Sum-rule bounds on the π polarizability of 4-aminoaniline

4-Aminoaniline, C₆H₈N₂, is the planar ring C(NH₂)–CH–CH–C(NH₂)–CH–CH, numbered 1 to 6 in that order, with N7 on C1 and N8 on C4. The ring atoms lie on a circle in the yz plane, with z pointing from its centre to C1 and numbers increasing from +z towards +y, and outside bonds are radial (120° angles within substituents). Its bonds, and their symmetric copies, are C1–C2 = 1.41, C2–C3 = 1.40, C1–N7 = 1.39, N–H = 1.01 and C–H = 1.09 Å. Ĥ is the Coulomb Hamiltonian of 10 π electrons (48 more are frozen) in 8 orbitals: π₁² π₂² π₃² π₄² π₅² of Hartree–Fock (RHF) in cc-pVDZ, and the 3 virtual π combinations closest to the STO-3G space. Its rounded integrals define a finite-basis problem, not the continuum one. Energies are in Eh, with totals counted from E(RHF) = −340.777 Eh. The Fock levels are π₁ −0.527 (17% each on C1 and C4), π₂ −0.478 (32% each on N7 and N8), π₃ −0.384 (32% each on N7 and N8), π₄ −0.327, π₅ −0.236 (17% each on C1 and C4), π₆ 0.248, π₇ 0.286 (33% each on C1 and C4) and π₈ 0.485 (18% each on C1 and C4). Percentages are uncertified weights of orbitals on atoms and, below, of vectors in excitations i → a of the RHF determinant (only the largest are listed).

ψ is the lowest of 320 ¹Ag states (in D₂h). An excited state n, at ω above it, has strength s = |⟨n|Z|ψ⟩|², where Z sums the electrons' coordinates. Bound α_zz = 2Σs/ω, and likewise α_yy, in atomic units, from the sums m_k = Σsωᵏ, which are expectation values in ψ, and a sharp floor under ω. Bounds are rounded outwards. Widths are taken from the printed bounds; other table entries, intermediate steps and diagnostics use unrounded values.

Z takes ψ into 296 excited ¹B₁u states, as 55% π₅ → π₇ and 30% π₄ → π₆. The lowest (86% π₅ → π₇) has ω ≥ Δ = 0.341. Both ψ and Δ come from an untimed diagonalization, and are then verified. The sums are m₀ = 6.79096, m₁ = 2.63703, m₂ = 1.05939 and m₃ = 0.453049. Putting every ω at Δ gives Unsöld's α_zz ≤ 2m₀/Δ = 13.582/0.341 ≈ 39.9. The mean is a₁ = m₁/m₀ = 0.38831, so by convexity α_zz ≥ 13.582/0.38831 ≈ 34.9. With the variance b₁² = m₂/m₀ − a₁² ≈ 0.00521, the worst case is a 2×2 matrix with elements a₁, b₁ and a* that has one level at Δ. That needs a* = 0.341 + 0.00521/(0.38831 − 0.341) ≈ 0.4511, so α_zz ≤ 13.582/(0.38831 − 0.00521/0.4511) ≈ 36.1. From m₃ the true element is a₂ ≈ 0.7892, and 13.582/(0.38831 − 0.00521/0.7892) ≈ 35.58 is a lower bound again. In general the sums through m_2k fix k Lanczos steps, and α_zz = 2m₀/(a₁ − b₁²/(a₂ − b₂²/…)). As the derivatives of 1/ω alternate in sign, this is too low when cut off after a_k (Gauss), and too high when closed by the a* that puts a pole at Δ (Radau):
k | a_k | b_k | a* | α_zz ≥ | ≤ | width/middle
1 | 0.3883 | 0.07219 | 0.4511 | 34.9 | 36.1 | 3.4%
2 | 0.7892 | 0.3079 | 0.6214 | 35.58 | 35.73 | 0.42%
3 | 1.043 | 0.4767 | 0.8800 | 35.661 | 35.694 | 0.092%
4 | 1.072 | 0.3950 | 1.156 | 35.6859 | 35.6907 | 0.013%

The 4 steps take 0.4 ms. At k = 2, Gauss puts the rounded strengths 6.590 at 0.376 and 0.201 at 0.802, and Radau 3.487 at 0.341, 3.250 at 0.428 and 0.054 at 1.030. The uncertified spectrum's main lines are 2.83 at 0.342 (86% π₅ → π₇), 3.79 at 0.406 (84% π₄ → π₆) and 0.0713 at 0.687 (40% π₁ → π₈). Radau's pole at Δ gives 57% of its bound, and the real level 46% of α_zz. The upper side has 27% of the unrounded slack. The oscillator strengths sum to 2m₁ = 5.27, against 10 active electrons.

Y takes ψ into 280 excited ¹B₂u states, as 46% π₅ → π₆, 35% π₄ → π₇ and 10% π₂ → π₆. The lowest (57% π₅ → π₆) has ω ≥ Δ = 0.228. Here m₀ = 4.469, so α_yy ≤ 8.938/0.228 ≈ 39.3, and then:
k | a_k | b_k | a* | α_yy ≥ | ≤ | width/middle
1 | 0.4261 | 0.09755 | 0.2760 | 20.9 | 22.9 | 9.1%
2 | 0.6363 | 0.3514 | 0.5709 | 21.73 | 22.16 | 2.0%
3 | 0.7805 | 0.3594 | 0.8444 | 22.004 | 22.101 | 0.44%
4 | 1.196 | 0.4487 | 0.8003 | 22.065 | 22.087 | 0.10%

By each table's last row, the difference α_zz − α_yy lies in [13.5989, 13.6257], and its sign is settled at k = 1. At a frequency ν < 0.341, 2/ω becomes 1/(ω − ν) + 1/(ω + ν). At k = 4, the ν² coefficient of α_zz lies in [255.39, 256.00], and α_zz(ν) in:
ν | k = 1 | k = 2 | k = 4
0.1 | [37.4, 39.1] | [38.26, 38.53] | [38.443, 38.457]
0.2 | [47.6, 52.3] | [49.4, 50.7] | [50.22, 50.35]
0.31 | [96.4, 173.9] | [110, 150] | [126, 140]